Bound states of a waveguide link with two leads

· · · ↑
· A B C
D E · ·
↓ · · ·

The lettered columns are 2, 2, 2 and 1 wide, and the rows, from the top, 1 and 2 high. Each arrow continues its row or column to infinity. With hard walls, bound the eigenvalues λₙ of −∇² below the continuum.

Bounds are rounded outwards (lower ones down, upper ones up). Gaps and binding energies come from the printed numbers.

The leads are 1 and 2 wide, so the continuum's edge is π²/4 = 2.467401. Cutting off the leads and separating these pieces, with Neumann conditions on all sides that aren't entirely wall, can only lower any level that lies below the edge:

piece | size | hard on | levels/π²
A | 2×1 | left, top | too high: (1/4)² + (1/2)² = 5/16
BC | 3×1 | right, bottom | too high: (1/6)² + (1/2)² = 5/18
DE | 4×2 | left, right | (1/4)² + 0 = 1/16; too high: (1/2)² + 0 = 1/4

With one value below 1/4, at most one level lies there. Hard walls around DE give 5/16, too high to show binding.

Cut each lead off. A hard wall at the cut raises the levels. A Robin wall with the coefficient κ = √(t − ε), where t is that lead's threshold, can only lower any level that lies below the energy ε. With ε at the edge, finite elements (Lehmann–Goerisch from below, Ritz from above) bracket the count:

lead kept, in widths | Robin levels ≥ | hard levels ≤ | count | time
0 | 1.954, 3.218 | 2.519 | 0 to 1 | 0.3 s
1/2 | 2.123, 2.983 | 2.273, 3.443 | 1 | 0.3 s
3/2 | 2.174, 2.675 | 2.192, 3.012 | 1 | 0.4 s

Putting ε at the level gives the lower bound below, and trial tails that decay at the rate κ give the upper one. Binding is the edge minus the upper bound.

n | widest lead's κ | lower | upper | binding/edge | gap/binding
1 | 0.5335 | 2.18255 | 2.18260 | 11.5% | 0.018%

So exactly one level lies below the edge. The maps give the trial probabilities in percent (uncertified).

n = 1, with 18% in the leads:
 ·  3 <1 <1
45 34  ·  ·